Exact dimer ground states of a spin-½ chain with one dimer and a lone spin per cell

Each cell n ∈ ℤ has spins aₙ, bₙ and cₙ of length ½ (ħ = 1), in that order. With Tₙ = aₙ + bₙ,

H = D + λV, D = Σₙ 0.5 Tₙ², V = Σₙ [aₙ·Tₙ₊₁ − bₙ·Tₙ₊₁ + cₙ·Tₙ₊₁ + aₙ₊₁·Tₙ].

Singlets on these dimers have energy 0. Bracket the range −λ₋ ≤ λ ≤ λ₊ in which no state is lower.

Bounds are rounded outwards (lower ones down, upper ones up), but values after ≈ are rounded to the nearest. Percentages come from the printed bounds.

If C is a spin, or a sum of spins, outside a dimer of total spin T, and has length at most ℓ, then −r T²/2 ≤ C·T ≤ ℓ T²/2, with r = 1 for ℓ = ½ and ℓ + 1 otherwise, the triplet being the worst case. H ≥ 0 as long as each dimer's term in D pays for its terms in λV.

For λ > 0, the terms of V, grouped by dimer, obey (aₙ₋₁ + cₙ₋₁ + aₙ₊₁)·Tₙ − bₙ₋₁·Tₙ ≥ −(5/2 + 1/2) Tₙ²/2, so λ₊ ≥ 1/3. H is also the sum of the translates of

0.03 T₁² + 0.4 T₂² + 0.07 T₃² + λ[0.64 a₁·T₂ + 0.36 a₂·T₃ − 0.52 b₁·T₂ − 0.48 b₂·T₃ + c₁·T₂ + 0.4 a₂·T₁ + 0.6 a₃·T₂],

which on a₁…b₃ first turns negative at |λ| = 0.3509 for total spin 0, 0.3509 for 1, 0.3808 for 2 and 0.5001 for 3 (and no sooner for any other), so λ₊ ≥ 0.35.

Any state with ⟨λV⟩ < 0 wins once |λ| > ⟨D⟩/|⟨V⟩|. Trial states that gained little or nothing are left out. As a product state that repeats every two cells, couple a₁ with a₂ to a singlet, so that ⟨a₁·a₂⟩ = −3/4; likewise c₁ with b₂; likewise c₂ with b₃. Per cell this has ⟨D⟩ = 3/4 and ⟨V⟩ = −3/2, so λ₊ ≤ 1/2. The best state of a finite run, with singlets and unpolarized lone spins elsewhere, gives λ₊ ≤ 0.4662 on c₁…b₃ (total spin 0), 0.4238 on a₁…b₃ (0), 0.4193 on c₁…b₄ (½), 0.4041 on a₁…b₄ (½) and 0.4024 on c₁…b₅ (1). The shares printed above for a₁…b₃ are rounded, so its optimized bound below is higher. Sharing each term among its copies in a cluster, equally or optimally, gives these lower bounds on λ₊:

best cluster tried of each length | equal shares | optimized | short of 0.4024 by | time
a₁…b₂ | 0.267 | 0.309 | 23% | 0.02 s
c₁…b₃ | 0.298 | 0.309 | 23% | 0.03 s
a₁…a₃ | 0.234 | 0.333 | 17% | 0.03 s
a₁…b₃ | 0.282 | 0.351 | 13% | 0.05 s
c₁…b₄ | 0.318 | 0.354 | 12% | 0.1 s
a₁…a₄ | 0.277 | 0.359 | 11% | 0.2 s
a₁…b₄ | 0.303 | 0.365 | 9.3% | 0.8 s
c₁…b₅ | 0.330 | 0.368 | 8.5% | 4 s

So 0.368 ≤ λ₊ ≤ 0.4024. The lower bound comes from the row c₁…b₅, and the upper from the finite run c₁…b₅, by separate certificates that are not printed.

For λ < 0, the terms of −V, grouped by dimer, obey bₙ₋₁·Tₙ − (aₙ₋₁ + cₙ₋₁ + aₙ₊₁)·Tₙ ≥ −(1 + 3/2) Tₙ²/2, so λ₋ ≥ 2/5. H is also the sum of the translates of

0.06 T₁² + 0.26 T₂² + 0.18 T₃² + λ[0.62 a₁·T₂ + 0.38 a₂·T₃ − 0.42 b₁·T₂ − 0.58 b₂·T₃ + 0.44 c₁·T₂ + 0.56 c₂·T₃ + 0.58 a₂·T₁ + 0.42 a₃·T₂],

which on a₁…b₃ first turns negative at |λ| = 0.6709 for total spin 0, 0.4940 for 1, 0.4689 for 2 and 0.5080 for 3 (and no sooner for any other), so λ₋ ≥ 0.468.

As a product state that repeats every two cells, couple a₁ + b₂ (spin 1) with b₁ to total spin ½, pointing up, so that, for example, ⟨a₁·b₁⟩ = −1/2, ⟨aᶻ₁⟩ = 1/3 and ⟨bᶻ₁⟩ = −1/6; point c₁, a₂, c₂ up. Per cell this has ⟨D⟩ = 7/12 and ⟨V⟩ = 17/18, so λ₋ ≤ 21/34 ≈ 0.6176. Finite runs give λ₋ ≤ 0.5943 on a₁…b₃ (total spin 2), 0.5804 on c₁…b₄ (5/2), 0.5479 on a₁…b₄ (5/2) and 0.5430 on c₁…b₅ (3). Matrix-product states of bond dimension χ give λ₋ ≤ 0.6197/1.1709 ≤ 0.5293 (χ = 4), 0.46281/0.90309 ≤ 0.5125 (χ = 8) and 0.32293/0.63659 ≤ 0.5073 (χ = 16). The shares printed above for a₁…b₃ are rounded, so its optimized bound below is higher. Clusters give these lower bounds on λ₋:

best cluster tried of each length | equal shares | optimized | short of 0.5073 by | time
a₁…b₂ | 0.376 | 0.429 | 15% | 0.02 s
c₁…b₃ | 0.413 | 0.433 | 15% | 0.03 s
b₁…b₃ | 0.439 | 0.4439 | 12% | 0.04 s
a₁…b₃ | 0.396 | 0.469 | 7.5% | 0.06 s
c₁…b₄ | 0.4239 | 0.471 | 7.2% | 0.09 s
b₁…b₄ | 0.450 | 0.473 | 6.8% | 0.2 s
a₁…b₄ | 0.410 | 0.483 | 4.8% | 1 s
c₁…b₅ | 0.433 | 0.484 | 4.6% | 3 s

So 0.484 ≤ λ₋ ≤ 0.5073. The lower bound comes from the row c₁…b₅, and the upper from the state with χ = 16, by separate certificates that are not printed.